Ising chain, with J₁, J₂, J₃, J₄, K and h

An infinite chain has spins σ = ±1. The energy is the sum over i of w = J₁σᵢ₋₁σᵢ + J₂σᵢ₋₂σᵢ + J₃σᵢ₋₃σᵢ + J₄σᵢ₋₄σᵢ + Kσᵢ₋₃σᵢ₋₁σᵢ − hσᵢ. Bound the least energy per site, E₀, over all sequences, for (J₁, J₂, J₃, J₄, K, h) = (3, 2, 3, 4, 3, 14), (−2, −1, 3, 2, 2, 3) and (5, 2, 2, 1, −3, 2).

A sequence is a walk v → v′ on 16 states, the last four symbols, and w(x) is the cost of appending x. For any function u, u(v′) − u(v) telescopes, so E₀ ≥ min [w + u(v′) − u(v)] over all steps. Any cycle's mean cost is an upper bound, and the best u reaches the minimum mean cycle.

For (3, 2, 3, 4, 3, 14), no step is cheaper than appending + to −+−−, so E₀ ≥ −3 − 2 + 3 − 4 − 3 − 14 = −23.

v | w(+) | w(−)
++++ | 1 | −1
+++− | −11 | 11
++−+ | −3 | 3
++−− | −15 | 15
+−++ | −11 | 11
+−+− | −11 | 11
+−−+ | −15 | 15
+−−− | −15 | 15
−+++ | −7 | 7
−++− | −19 | 19
−+−+ | −11 | 11
−+−− | −23 | 23
−−++ | −19 | 19
−−+− | −19 | 19
−−−+ | −23 | 23
−−−− | −23 | 23

Write the state as abde. A linear program finds the best polynomial u of each degree.
Karp's algorithm finds the cycle (++++−+−−), which gives E₀ ≤ −31/4. Gaps are relative to the full range of the energy per site, from the minimum to the maximum mean cycle, 123/4.
Degree 1, 4 coefficients: u = (7a + 7b + 11d + 11e)/2 gives E₀ ≥ −12, a gap of 14%.
Degree 2, 10 coefficients: u = (18a + 30b + 34d + 42e − 9ab − 2ad − 9ae − 11bd − 6be − 13de)/4 gives E₀ ≥ −8, a gap of 0.81%.
Degree 3, 14 coefficients: u = (74a + 102b + 116d + 148e − 15ab − 33ae − 27bd − 29de − 32ade)/16 gives E₀ ≥ −31/4. Then no excess Δ = w + u(v′) − u(v) + 31/4 is negative:

v | u | Δ(+) | Δ(−)
++++ | 19 | 35/4 | 0
+++− | 49/4 | 0 | 0
++−+ | 31/2 | 3/4 | 0
++−− | −13/2 | 1/2 | 17/2
+−++ | 23/2 | 5 | 4
+−+− | 19/4 | 1/4 | 0
+−−+ | 5/4 | 0 | 7
+−−− | −83/4 | 15/4 | 23/2
−+++ | 79/4 | 0 | 29/4
−++− | −13/4 | 15/2 | 47/2
−+−+ | 33/4 | 0 | 61/4
−+−− | −14 | 0 | 24
−−++ | 17/2 | 0 | 15
−−+− | −29/2 | 23/2 | 109/4
−−−+ | −39/4 | 3 | 26
−−−− | −32 | 7 | 123/4

Δ vanishes along −+−− → +−−+ → −−++ → −+++ → ++++ → +++− → ++−+ → +−+− → −+−−, which repeats (++++−+−−), so E₀ = (−2J₄ − 3K − h)/4 = −31/4. No other cycle ties. A cheapest fault, …(++++−+−−) ++++−−++++−+−− (++++−+−−)…, pays 1/2 on ++−− → +−−+. Now vary h ≥ 0 alone. As E₀ is concave, certificates at the crossings and limits (not shown) prove the whole table.

a ground state | E₀ | range
(+++−+−−) | (−33 − h)/7 | 0 ≤ h ≤ 13/3
(++++−+−−) | (−17 − h)/4 | 13/3 ≤ h ≤ 15
(++++−−) | (−9 − h)/3 | 15 ≤ h ≤ 18
(++++−) | (9 − 3h)/5 | 18 ≤ h ≤ 33
(+) | 15 − h | h ≥ 33

For (−2, −1, 3, 2, 2, 3), no step is cheaper than appending + to −−++, so E₀ ≥ −2 − 1 − 3 − 2 − 2 − 3 = −13.

v | w(+) | w(−)
++++ | 1 | −1
+++− | 1 | −1
++−+ | 3 | −3
++−− | 3 | −3
+−++ | −9 | 9
+−+− | −1 | 1
+−−+ | −7 | 7
+−−− | 1 | −1
−+++ | −3 | 3
−++− | −3 | 3
−+−+ | −1 | 1
−+−− | −1 | 1
−−++ | −13 | 13
−−+− | −5 | 5
−−−+ | −11 | 11
−−−− | −3 | 3

Karp's algorithm finds the cycle (++++−−−−), which gives E₀ ≤ −9/2. Gaps are relative to the full range, 9.
Degree 1, 4 coefficients: u = (5b + 3d)/2 gives E₀ ≥ −8, a gap of 39%.
Degree 2, 10 coefficients: u = (2a + 10b + 10d + 2e − 2ab − 3ad + 5be)/4 gives E₀ ≥ −9/2. Then no excess Δ = w + u(v′) − u(v) + 9/2 is negative:

v | u | Δ(+) | Δ(−)
++++ | 6 | 11/2 | 0
+++− | 5/2 | 11/2 | 0
++−+ | 5/2 | 9/2 | 0
++−− | −1 | 9/2 | 0
+−++ | −1/2 | 7/2 | 18
+−+− | 1 | 7/2 | 2
+−−+ | −4 | 1/2 | 16
+−−− | −5/2 | 1/2 | 0
−+++ | 15/2 | 0 | 5/2
−++− | 4 | 0 | 5/2
−+−+ | 1 | 2 | 11/2
−+−− | −5/2 | 2 | 11/2
−−++ | −1 | 0 | 45/2
−−+− | 1/2 | 0 | 13/2
−−−+ | −15/2 | 0 | 47/2
−−−− | −6 | 0 | 15/2

Δ vanishes along −−−− → −−−+ → −−++ → −+++ → ++++ → +++− → ++−− → +−−− → −−−−, which repeats (++++−−−−), so E₀ = (J₁ − J₃ − 2J₄)/2 = −9/2. No other cycle ties. A cheapest fault, …(++++−−−−) ++++−−−++++−−−− (++++−−−−)…, pays 1/2 on +−−− → −−−+. Now vary J₄ alone.

a ground state | E₀ | range
(+++−) | (2J₄ − 5)/2 | J₄ ≤ −9/8
(+++−−) | (J₄ − 17)/5 | −9/8 ≤ J₄ ≤ 1/8
(+++−−−) | (−10 − J₄)/3 | 1/8 ≤ J₄ ≤ 7/8
(++++−−−) | (−21 − 5J₄)/7 | 7/8 ≤ J₄ ≤ 7/4
(++++−−−−) | (−5 − 2J₄)/2 | J₄ ≥ 7/4

For (5, 2, 2, 1, −3, 2), no step is cheaper than appending + to −−−−, so E₀ ≥ −5 − 2 − 2 − 1 − 3 − 2 = −15.

v | w(+) | w(−)
++++ | 5 | −5
+++− | 1 | −1
++−+ | 1 | −1
++−− | −3 | 3
+−++ | 7 | −7
+−+− | −9 | 9
+−−+ | 3 | −3
+−−− | −13 | 13
−+++ | 3 | −3
−++− | −1 | 1
−+−+ | −1 | 1
−+−− | −5 | 5
−−++ | 5 | −5
−−+− | −11 | 11
−−−+ | 1 | −1
−−−− | −15 | 15

Karp's algorithm finds the cycle (++−−−+−), which gives E₀ ≤ −29/7. Gaps are relative to the full range, 134/7.
Degree 1, 4 coefficients: u = (5e − 2a)/2 gives E₀ ≥ −10, a gap of 31%.
Degree 2, 10 coefficients: u = (45b + 45d + 47e − 15a − 25ab − 11ad − 25ae − 35bd − 41be − 45de)/26 gives E₀ ≥ −57/13, a gap of 1.3%.
Degree 3, 14 coefficients: u = (23b + 7d + 19e − 13ab − 15bd − 12be − 31de − 13abd + 14ade)/14 gives E₀ ≥ −29/7. Then no excess Δ = w + u(v′) − u(v) + 29/7 is negative:

v | u | Δ(+) | Δ(−)
++++ | −3/2 | 64/7 | 4/7
+++− | −1/14 | 64/7 | 26/7
++−+ | 55/14 | 4 | 0
++−− | 1/2 | 6/7 | 0
+−++ | 39/14 | 60/7 | 0
+−+− | 11/14 | 2/7 | 76/7
+−−+ | 3/14 | 4 | 0
+−−− | −93/14 | 0 | 106/7
−+++ | 3/14 | 38/7 | 6/7
−++− | 79/14 | 10/7 | 0
−+−+ | 83/14 | 0 | 0
−+−− | −3/2 | 6/7 | 4
−−++ | −41/14 | 86/7 | 54/7
−−+− | −13/14 | 0 | 102/7
−−−+ | 31/14 | 0 | 0
−−−− | −121/14 | 0 | 134/7

Δ vanishes along −−+− → −+−+ → +−++ → −++− → ++−− → +−−− → −−−+ → −−+−, which repeats (++−−−+−), so E₀ = (7K + h − J₁ − J₂ − J₃ − J₄)/7 = −29/7. No other cycle ties. A cheapest fault, …(++−−−+−) +−++−−−+− (++−−−+−)…, pays 2/7 on +−+− → −+−+. Now vary J₄ alone.

a ground state | E₀ | range
(+−) | J₄ − 5 | J₄ ≤ 7/8
(++−−−+−) | (−28 − J₄)/7 | 7/8 ≤ J₄ ≤ 7/4
(++−+−) | (−16 − 3J₄)/5 | 7/4 ≤ J₄ ≤ 17/4
(++−+−−+−) | (−3 − 2J₄)/2 | J₄ ≥ 17/4